Self-gravitating matter in 3D: 10 fermions (8 up, 2 down)

In the 3D continuum, with ħ = G = m = 1, 10 fermions (8 up, 2 down) have H = Σ pᵢ²/2 − Σ 1/rᵢⱼ, with 45 pairs. Bound the lowest energy E at zero total momentum.

Final and intermediate bounds are rounded outwards (lower ones down, upper ones up). Gaps come from the printed bounds.

1. Pairs. Since Σ pᵢ² = Σ (pᵢ − pⱼ)²/10, H is 1/5 of a sum over pairs of −∇² − 5/r, whose lowest even and odd levels are −25/4 and −25/16. Ignoring the Pauli principle, E ≥ −9·(25/4) = −56.25.
The swaps of internal states sum to at least the total content (column − row) of the Young diagram with rows 8, 2, which is 28 − 1 = 27. So on average at least 36 pairs are odd in space, and E ≥ −(1/5)(9·(25/4) + 36·(25/16)) = −22.5.

2. Each particle as a nucleus. Following Lévy-Leblond, H = Σᵢ Σⱼ (pⱼ²/18 − 1/(2rᵢⱼ)) over j ≠ i. For each i the other 9 are independent fermions with levels −9/(8n²), where n = 1, 2, 3, … has 1, 4, 9, … orbitals.
For eight choices of i they fill the shells as 2, 5, 2, and Σ 1/n² = 2 + 5/4 + 2/9 = 125/36.
For two choices of i they fill the shells as 2, 4, 3, and Σ 1/n² = 2 + 4/4 + 3/9 = 10/3.
So E ≥ −(9/8)·(8·(125/36) + 2·(10/3)) = −38.75.

3. A determinant. Fill the unit oscillator's orbitals, labelled by Cartesian quanta: (0,0,0) (1,0,0) (0,1,0) (0,0,1) (2,0,0) (1,1,0) (0,2,0) (0,0,2) for spin up; (0,0,0) (1,0,0) for spin down. The pair distribution follows from the form factors ⟨a|e^(ik·r)|b⟩, quoted without e^(−x/2), where x = k²/2. Each mode contributes the Laguerre polynomial Lₙ(y) on the diagonal, and the squared modulus (m!/n!)y^(n−m)[Lₘ^(n−m)(y)]² between m < n quanta, with y half the square of that component of k.
Averaged over directions, the square of the diagonal form factors' sum is 100 − 80x + 23.6x² − 104x³/35 + 179x⁴/1260.
Exchange removes the sum of all squared moduli, 8 + 3x² − 7x³/15 + 179x⁴/1260 (spin up) and 2 + x²/5 (spin down).
Halving the rest, Σ⟨e^(ik·rᵢⱼ)⟩ = (45 − 40x + 10.2x² − 263x³/210)e^(−x). By Fourier transformation, xʲe^(−x) adds to ⟨rˢ⟩ the Gaussian's value times (−s/2)(1 − s/2)…(j − 1 − s/2).
In Σ⟨1/rᵢⱼ⟩ the powers of x count as 1, 1/2, 3/4, 15/8 times √(2/π), which gives (45 − 20 + 7.65 − 263/112)·√(2/π) ≥ 24.177.
No particle can lose a quantum, so the centre of mass is in its ground state, and the relative motion has the oscillator energy 12 + 27/2 = 51/2, half of it kinetic.
The best dilation gives E ≤ −24.177²/51 ≤ −11.46. Jensen's inequality with Σ⟨rᵢⱼ²⟩ = 255 would have given only −45³/(255·51) ≤ −7.00.

Result: −22.5 ≤ E ≤ −11.46. Relative to the trial state's total binding, 11.46, the gaps are 391% (pairs), 96.3% (even and odd pairs) and 238% (Lévy-Leblond). As bosons in one Gaussian, the 10 would reach −(45·√(2/π))²/27 ≤ −47.74, so the Pauli principle costs at least 25.24.

Second case. With ħ = G = m = 1, 10 fermions (7 up, 3 down) have H = Σ pᵢ²/2 − Σ 1/rᵢⱼ, with 45 pairs.

1. Pairs. Since Σ pᵢ² = Σ (pᵢ − pⱼ)²/10, H is 1/5 of a sum over pairs of −∇² − 5/r, whose lowest even and odd levels are −25/4 and −25/16. Ignoring the Pauli principle, E ≥ −9·(25/4) = −56.25.
The swaps of internal states sum to at least the total content (column − row) of the Young diagram with rows 7, 3, which is 21 + 0 = 21. So on average at least 33 pairs are odd in space, and E ≥ −(1/5)(12·(25/4) + 33·(25/16)) = −405/16 ≥ −25.32.

2. Each particle as a nucleus. Following Lévy-Leblond, H = Σᵢ Σⱼ (pⱼ²/18 − 1/(2rᵢⱼ)) over j ≠ i. For each i the other 9 are independent fermions with levels −9/(8n²), where n = 1, 2, 3, … has 1, 4, 9, … orbitals.
For seven choices of i they fill the shells as 2, 6, 1, and Σ 1/n² = 2 + 6/4 + 1/9 = 65/18.
For three choices of i they fill the shells as 2, 5, 2, and Σ 1/n² = 2 + 5/4 + 2/9 = 125/36.
So E ≥ −(9/8)·(7·(65/18) + 3·(125/36)) = −1285/32 ≥ −40.16.

3. A determinant. Fill the unit oscillator's orbitals, labelled by Cartesian quanta: (0,0,0) (1,0,0) (0,1,0) (0,0,1) (2,0,0) (1,1,0) (0,2,0) for spin up; (0,0,0) (1,0,0) (0,1,0) for spin down.
Averaged over directions, the square of the diagonal form factors' sum is 100 − 220x/3 + 20.2x² − 248x³/105 + 32x⁴/315.
Exchange removes the sum of all squared moduli, 7 + 2.6x² − 8x³/21 + 32x⁴/315 (spin up) and 3 + 8x²/15 (spin down).
Halving the rest, Σ⟨e^(ik·rᵢⱼ)⟩ = (45 − 110x/3 + 128x²/15 − 104x³/105)e^(−x).
In Σ⟨1/rᵢⱼ⟩ the powers of x count as 1, 1/2, 3/4, 15/8 times √(2/π), which gives (45 − 55/3 + 6.4 − 13/7)·√(2/π) ≥ 24.901.
No particle can lose a quantum, so the centre of mass is in its ground state, and the relative motion has the oscillator energy 11 + 27/2 = 49/2, half of it kinetic.
The best dilation gives E ≤ −24.901²/49 ≤ −12.65. Jensen's inequality with Σ⟨rᵢⱼ²⟩ = 245 would have given only −45³/(245·49) ≤ −7.59.

Result: −25.32 ≤ E ≤ −12.65. Relative to the trial state's total binding, 12.65, the gaps are 345% (pairs), 100% (even and odd pairs) and 217% (Lévy-Leblond). As bosons in one Gaussian, the 10 would reach −(45·√(2/π))²/27 ≤ −47.74, so the Pauli principle costs at least 22.42.